A lower bound worked in full for C₂HNO₂ (SMILES O=C=NC=O) with C2–O2 at 1.4 Å, (4e, 4o)

The model geometry is planar Cs, with these bond lengths in Å: C1–O1 1.15; C1–N 1.20; C2–N 1.37; C2–O2 1.19; C2–H 1.10. Angles: C1–N–C2 144°, O2–C2–N 125°, O1–C1–N 170°, H–C2–N 110°. Dihedrals: C1–N–C2–O2 0°, O1–C1–N–C2 180°. From there C2–O2 is set to 1.4 Å, the pieces moving rigidly. H is the Coulomb Hamiltonian of 4 electrons in the 4 natural orbitals of a ¹A′ CASSCF/6-31G solution, with 16 inner orbitals (14 a′, 2 a″) kept full.

Orbitals (Cs labels; main atomic weights):
1 (a′): σ(C2–O2); O2 2p 62%, C2 2p 26%
2 (a″): π(C2–O2); O2 2p 65%, C2 2p 33%
3 (a″): π*(C2–O2); C2 2p 57%, O2 2p 34%
4 (a′): σ*(C2–O2); O2 2p 33%, C2 2p 29%, C2 2s 22%

With E_pq = Σ_σ a†_pσ a_qσ, and leaving out the constant energy of the nuclei and inner orbitals, H = Σ h_pq E_pq + ½ Σ (pq|rs)(E_pq E_rs − δ_qr E_ps). The integrals below, rounded to whole millihartrees (mEh), define this finite model, whose lower bounds say nothing about the continuum. Those not related to them by permutation symmetry are zero.
h₁₁ = −2491, h₂₂ = −2090, h₃₃ = −1745, h₄₄ = −1721, h₁₄ = 228, h₂₃ = −329
(11|11) = 681, (22|22) = 543, (33|33) = 539, (44|44) = 737, (11|22) = 549, (11|33) = 533, (11|44) = 690, (22|33) = 518, (22|44) = 566, (33|44) = 572
(12|12) = 34, (13|13) = 21, (14|14) = 203, (23|23) = 188, (24|24) = 28, (34|34) = 41
(11|14) = −69, (11|23) = 95, (12|13) = −2, (12|24) = −1, (12|34) = −33, (13|24) = −22, (13|34) = 7, (14|22) = −82, (14|23) = −158, (14|33) = −32, (14|44) = −63, (22|23) = 121, (23|33) = 59, (23|44) = 86, (24|34) = −2

Enclose its lowest singlet energy E by a trial state and a certificate short enough to check.

Energy bounds are rounded outwards (lower ones down, upper ones up), and floors on eigenvalues and the certificate's constant are rounded down. Gaps come from the printed energies.

The determinant Φ with occupations |2200⟩ has E₀ = 2h₁₁ + 2h₂₂ + (11|11) + (22|22) + 4(11|22) − 2(12|12) = −5810. These orthogonal functions have its spin:
E₃₂E₄₁Φ, with squared norm 4 and coupling to Φ −2(13|24) + 4(14|23) = −588
E₃₂²Φ/2, with coupling to Φ (23|23) = 188, lies −2h₂₂ + 2h₃₃ − (22|22) + (33|33) − 4(11|22) + 4(11|33) + 2(12|12) − 2(13|13) = 648 above it
E₄₁²Φ/2, with coupling to Φ (14|14) = 203
E₃₁²E₄₂²Φ/4, with coupling to Φ 0
On Φ and these, H − E₀ has the lower triangle [0; −588, 6080; 188, −566, 648; 203, −566, 0, 1676; 0, −588, 203, 188, 2360]. The coefficients 1, 0.07, −0.21, −0.1, 0.04 give E ≤ −5810 − 106.618/1.0753 ≤ −5909.15. Full CI, which is numerically exact, gives E ≤ −5913.662, so the correlation energy E₀ − E is 103.662 mEh.

On 4 electrons, H is a sum over pairs of K = (h + h′)/3 + v, where h and h′ act on the pair's two electrons and v is their repulsion. A singlet has on average 3 singlet and 3 triplet pairs. Each costs at least K's lowest eigenvalue for its spin (the D condition). The normalized pair 11 has 2×(−2491)/3 + 681 = −979.7, and 12 has (−2491 − 2090)/3 + 549 ± 34. Here are K's blocks, as rounded lower triangles, each with a floor on its eigenvalues that was proved by exact elimination.
Singlet 11, 14, 22, 23, 33, 44: [−979.7; 9.9, −511.0; 34.0, −1.4, −850.3; −2.8, −55.0, 16.0, −572.3; 21.0, 9.9, 188.0, −71.7, −624.3; 203.0, 18.4, 28.0, −2.8, 41.0, −410.3] ≥ −1048.7
Singlet 12, 13, 24, 34: [−944.0; −16.7, −858.0; −7.0, −191.0, −676.3; −180.0, 51.0, −25.7, −542.3] ≥ −1014.5
Triplet 12, 13, 24, 34: [−1012.0; −12.7, −900.0; 5.0, 125.0, −732.3; 136.0, −37.0, −21.7, −624.3] ≥ −1055.7
Triplet 14, 23: [−917.0; −11.0, −948.3] ≥ −951.9
So E ≥ −3×1048.7 − 3×1055.7 = −6313.2, a gap of 385% of the correlation energy.

Holes give the Q condition. The full shell has the Fock elements F₁₁ = −2491 + 681 + 2×549 − 34 + 2×533 − 21 + 2×690 − 203 = 1476, F₂₂ = −2090 + 543 + 2×549 − 34 + 2×518 − 188 + 2×566 − 28 = 1469, F₃₃ = −1745 + 539 + 2×533 − 21 + 2×518 − 188 + 2×572 − 41 = 1790, F₄₄ = −1721 + 737 + 2×690 − 203 + 2×566 − 28 + 2×572 − 41 = 2400, F₁₄ = −138 and F₂₃ = 217, and the energy tr(h + F) = −912. Its 4 holes have −F for h and the same repulsion, and form 3 singlet and 3 triplet pairs.
Singlet 11, 14, 22, 23, 33, 44: [−303.0; −32.5, −399.0; 34.0, −1.4, −436.3; −2.8, −55.0, 68.8, −380.3; 21.0, 9.9, 188.0, −18.9, −654.3; 203.0, −24.0, 28.0, −2.8, 41.0, −863.0] ≥ −933.2
Singlet 12, 13, 24, 34: [−398.7; 20.7, −534.7; −37.0, −191.0, −695.7; −180.0, 21.0, 11.7, −783.7] ≥ −860.5
Triplet 12, 13, 24, 34: [−466.7; 24.7, −576.7; 35.0, 125.0, −751.7; 136.0, −7.0, 15.7, −865.7] ≥ −909.2
Triplet 14, 23: [−805.0; −11.0, −756.3] ≥ −807.4
So E ≥ −912 − 3×933.2 − 3×909.2 = −6439.2, a gap of 507%.

Subtracting squares first does better. Let γ_pq = ⟨E_pq⟩ and Γ_pq,rs = Σ_στ ⟨a†_pσ a†_qτ a_sτ a_rσ⟩ = Γ_qp,sr = Γ_rs,pq in a real state, so that ⟨H⟩ = Σ h_pq γ_pq + ½ Σ (pr|qs) Γ_pq,rs. ‖B‖² is ⟨B†B⟩ summed over any spin components, P†_pq = a†_p↑a†_q↓ + a†_q↑a†_p↓ (one term if p = q), T†_pq creates a normalized triplet pair, and σ_pq = a†_p σ a_q with Pauli's matrices.
s₁ = ‖E₂₃ − 0.82E₁₄ + 0.35E₃₂ − 0.23E₄₁‖² = 0.0529γ₁₁ + 0.1225γ₂₂ + γ₃₃ + 0.6724γ₄₄ + 0.7253Γ₁₄,₄₁ + 1.1225Γ₂₃,₃₂ + 0.3772Γ₁₁,₄₄ − 1.034Γ₁₂,₄₃ − 1.801Γ₁₃,₄₂ + 0.7Γ₂₂,₃₃
s₂ = ‖T†₁₄‖² = 3 − 1.5γ₁₁ − 1.5γ₄₄ + 0.5Γ₁₄,₁₄ − 0.5Γ₁₄,₄₁
s₃ = ‖P†₁₁ + 0.52P†₂₂ + 0.13P†₃₃ + 0.13P†₄₄‖² = 1.3042 − γ₁₁ − 0.2704γ₂₂ − 0.0169γ₃₃ − 0.0169γ₄₄ + 0.5Γ₁₁,₁₁ + 0.1352Γ₂₂,₂₂ + 0.00845Γ₃₃,₃₃ + 0.00845Γ₄₄,₄₄ + 0.52Γ₁₁,₂₂ + 0.13Γ₁₁,₃₃ + 0.13Γ₁₁,₄₄ + 0.0676Γ₂₂,₃₃ + 0.0676Γ₂₂,₄₄ + 0.0169Γ₃₃,₄₄
s₄ = ‖E₁₂ − 0.63E₄₃ + 0.17E₃₄ − 0.12E₂₁‖² = 0.0144γ₁₁ + γ₂₂ + 0.3969γ₃₃ + 0.0289γ₄₄ + 1.0144Γ₁₂,₂₁ + 0.4258Γ₃₄,₄₃ − 0.24Γ₁₁,₂₂ − 1.3008Γ₁₃,₂₄ + 0.4912Γ₁₄,₂₃ − 0.2142Γ₃₃,₄₄
s₅ = ‖P†₂₂ + 0.4P†₂₃ + 0.17P†₃₃‖² = 1.3489 − 1.16γ₂₂ − 0.1889γ₃₃ − 0.936γ₂₃ + 0.5Γ₂₂,₂₂ + 0.16Γ₂₃,₂₃ + 0.16Γ₂₃,₃₂ + 0.01445Γ₃₃,₃₃ + 0.8Γ₂₂,₂₃ + 0.17Γ₂₂,₃₃ + 0.136Γ₂₃,₃₃
s₆ = ‖E₁₄ − 0.15E₃₂ + 0.13E₃₃ + 0.11E₄₁‖² = 0.0121γ₁₁ + 0.0225γ₂₂ + 0.0169γ₃₃ + γ₄₄ − 0.039γ₂₃ + 1.0121Γ₁₄,₄₁ + 0.0225Γ₂₃,₃₂ + 0.0169Γ₃₃,₃₃ + 0.22Γ₁₁,₄₄ − 0.3Γ₁₂,₄₃ − 0.033Γ₁₃,₄₂ + 0.2886Γ₁₃,₄₃ − 0.039Γ₂₃,₃₃
s₇ = ‖E₁₃ − 0.98E₂₄‖² = γ₃₃ + 0.9604γ₄₄ + Γ₁₃,₃₁ + 0.9604Γ₂₄,₄₂ − 1.96Γ₁₄,₃₂
s₈ = ‖σ₁₄ − 0.37σ₂₃ + 0.14σ₃₂ − 0.13σ₄₁‖² = 0.0507γ₁₁ + 0.0588γ₂₂ + 0.4107γ₃₃ + 3γ₄₄ − 2.0338Γ₁₄,₁₄ − 1.0169Γ₁₄,₄₁ − 0.313Γ₂₃,₂₃ − 0.1565Γ₂₃,₃₂ + 0.78Γ₁₁,₄₄ − 0.7524Γ₁₂,₃₄ − 0.3762Γ₁₂,₄₃ + 1.5528Γ₁₃,₂₄ + 0.7764Γ₁₃,₄₂ + 0.3108Γ₂₂,₃₃
s₉ = ‖P†₁₁ + 0.36P†₁₄ + 0.19P†₄₄‖² = 1.2953 − 1.1296γ₁₁ − 0.1657γ₄₄ − 0.8568γ₁₄ + 0.5Γ₁₁,₁₁ + 0.1296Γ₁₄,₁₄ + 0.1296Γ₁₄,₄₁ + 0.01805Γ₄₄,₄₄ + 0.72Γ₁₁,₁₄ + 0.19Γ₁₁,₄₄ + 0.1368Γ₁₄,₄₄
s₁₀ = ‖E₂₄ + 0.98E₁₃ − 0.55E₁₂‖² = 0.3025γ₂₂ + 0.9604γ₃₃ + γ₄₄ − 1.078γ₂₃ + 0.3025Γ₁₂,₂₁ + 0.9604Γ₁₃,₃₁ + Γ₂₄,₄₂ − 1.078Γ₁₂,₃₁ − 1.1Γ₁₄,₂₂ + 1.96Γ₁₄,₃₂

In ⟨H⟩ − 188s₁ − 73.3s₂ − 98s₃ − 80s₄ − 71.6s₅ − 305s₆ − 67.8s₇ − 34s₈ − 23s₉ − 3.2s₁₀, these coefficients change:
constant: −3×73.3 − 1.3042×98 − 1.3489×71.6 − 1.2953×23 ≥ −474.09
γ₁₁: −2491 − 0.0529×188 + 1.5×73.3 + 98 − 0.0144×80 − 0.0121×305 − 0.0507×34 + 1.1296×23 ≈ −2273.58
γ₂₂: −2090 − 0.1225×188 + 0.2704×98 − 80 + 1.16×71.6 − 0.0225×305 − 0.0588×34 − 0.3025×3.2 ≈ −2093.3
γ₃₃: −1745 − 188 + 0.0169×98 − 0.3969×80 + 0.1889×71.6 − 0.0169×305 − 67.8 − 0.4107×34 − 0.9604×3.2 ≈ −2039.56
γ₄₄: −1721 − 0.6724×188 + 1.5×73.3 + 0.0169×98 − 0.0289×80 − 305 − 0.9604×67.8 − 3×34 + 0.1657×23 − 3.2 ≈ −2209.62
γ₁₄: 456 + 0.8568×23 ≈ 475.71
γ₂₃: −658 + 0.936×71.6 + 0.039×305 + 1.078×3.2 ≈ −575.64
Γ₁₁,₁₁: 340.5 − 0.5×98 − 0.5×23 = 280
Γ₁₂,₂₁: 34 − 1.0144×80 − 0.3025×3.2 = −48.12
Γ₁₃,₃₁: 21 − 67.8 − 0.9604×3.2 ≈ −49.87
Γ₁₄,₁₄: 690 − 0.5×73.3 + 2.0338×34 − 0.1296×23 ≈ 719.52
Γ₁₄,₄₁: 203 − 0.7253×188 + 0.5×73.3 − 1.0121×305 + 1.0169×34 − 0.1296×23 ≈ −173.8
Γ₂₂,₂₂: 271.5 − 0.1352×98 − 0.5×71.6 ≈ 222.45
Γ₂₃,₂₃: 518 − 0.16×71.6 + 0.313×34 ≈ 517.19
Γ₂₃,₃₂: 188 − 1.1225×188 − 0.16×71.6 − 0.0225×305 + 0.1565×34 ≈ −36.03
Γ₂₄,₄₂: 28 − 0.9604×67.8 − 3.2 ≈ −40.32
Γ₃₃,₃₃: 269.5 − 0.00845×98 − 0.01445×71.6 − 0.0169×305 ≈ 262.48
Γ₃₄,₄₃: 41 − 0.4258×80 ≈ 6.94
Γ₄₄,₄₄: 368.5 − 0.00845×98 − 0.01805×23 ≈ 367.26
Γ₁₁,₁₄: −138 − 0.72×23 = −154.56
Γ₁₁,₂₂: 34 − 0.52×98 + 0.24×80 = 2.24
Γ₁₁,₃₃: 21 − 0.13×98 = 8.26
Γ₁₁,₄₄: 203 − 0.3772×188 − 0.13×98 − 0.22×305 − 0.78×34 − 0.19×23 ≈ 21.36
Γ₁₂,₃₁: −4 + 1.078×3.2 ≈ −0.55
Γ₁₂,₃₄: −44 + 0.7524×34 ≈ −18.42
Γ₁₂,₄₃: −316 + 1.034×188 + 0.3×305 + 0.3762×34 ≈ −17.32
Γ₁₃,₂₄: −66 + 1.3008×80 − 1.5528×34 ≈ −14.73
Γ₁₃,₄₂: −316 + 1.801×188 + 0.033×305 − 0.7764×34 ≈ 6.26
Γ₁₃,₄₃: −64 − 0.2886×305 ≈ −152.02
Γ₁₄,₂₂: −2 + 1.1×3.2 = 1.52
Γ₁₄,₂₃: −66 − 0.4912×80 ≈ −105.3
Γ₁₄,₃₂: −44 + 1.96×67.8 − 1.96×3.2 ≈ 82.62
Γ₁₄,₄₄: −126 − 0.1368×23 ≈ −129.15
Γ₂₂,₂₃: 242 − 0.8×71.6 = 184.72
Γ₂₂,₃₃: 188 − 0.7×188 − 0.0676×98 − 0.17×71.6 − 0.3108×34 ≈ 27.04
Γ₂₂,₄₄: 28 − 0.0676×98 ≈ 21.38
Γ₂₃,₃₃: 118 − 0.136×71.6 + 0.039×305 ≈ 120.16
Γ₃₃,₄₄: 41 − 0.0169×98 + 0.2142×80 ≈ 56.48
Sharing each, unrounded, among its equal moments gives new integrals, and a new K.
Singlet 11, 14, 22, 23, 33, 44: [−955.72; 2.83, −948.69; 2.24, 1.07, −950.64; −2.83, −11.34, −5.06, −896.46; 8.26, 9.90, 27.04, −50.72, −834.74; 21.36, 20.80, 21.38, −2.83, 56.48, −738.57] ≥ −958.04
Singlet 12, 13, 24, 34: [−954.75; −1.21, −954.59; −3.72, −4.24, −908.62; −17.87, 10.27, −11.94, −837.46] ≥ −958.03
Triplet 12, 13, 24, 34: [−858.51; −0.66, −854.84; 1.72, −10.49, −827.99; −0.55, 3.73, −7.94, −851.33] ≥ −858.68
Triplet 14, 23: [−601.08; −93.96, −824.41] ≥ −858.69
So E ≥ −474.09 − 3×958.04 − 3×858.69 = −5924.28, a gap of 10%, and with the short trial state −5924.28 ≤ E ≤ −5909.15.

What each square buys, with the weights optimized afresh each time:
square | E ≥ with those up to it | E ≥ with all but it
s₁ | −6151 | −6155
s₂ | −6049.1 | −5988.6
s₃ | −6023.3 | −6001.9
s₄ | −5997.8 | −5972.9
s₅ | −5969.4 | −5970.7
s₆ | −5953.3 | −5967.4
s₇ | −5935.8 | −5948.7
s₈ | −5930.9 | −5932.7
s₉ | −5925.4 | −5928.6
s₁₀ | −5923.4 | −5925.4

A semidefinite program over all squares of aa, a†a† and a†a (DQG) certifies −5917.29 (a gap of 3.5%, in 0.02 s). Adding T1 and T2′, the sums of two squares of cubic operators whose three-electron terms cancel, gives −5914.049 (a gap of 0.37%, in 0.04 s).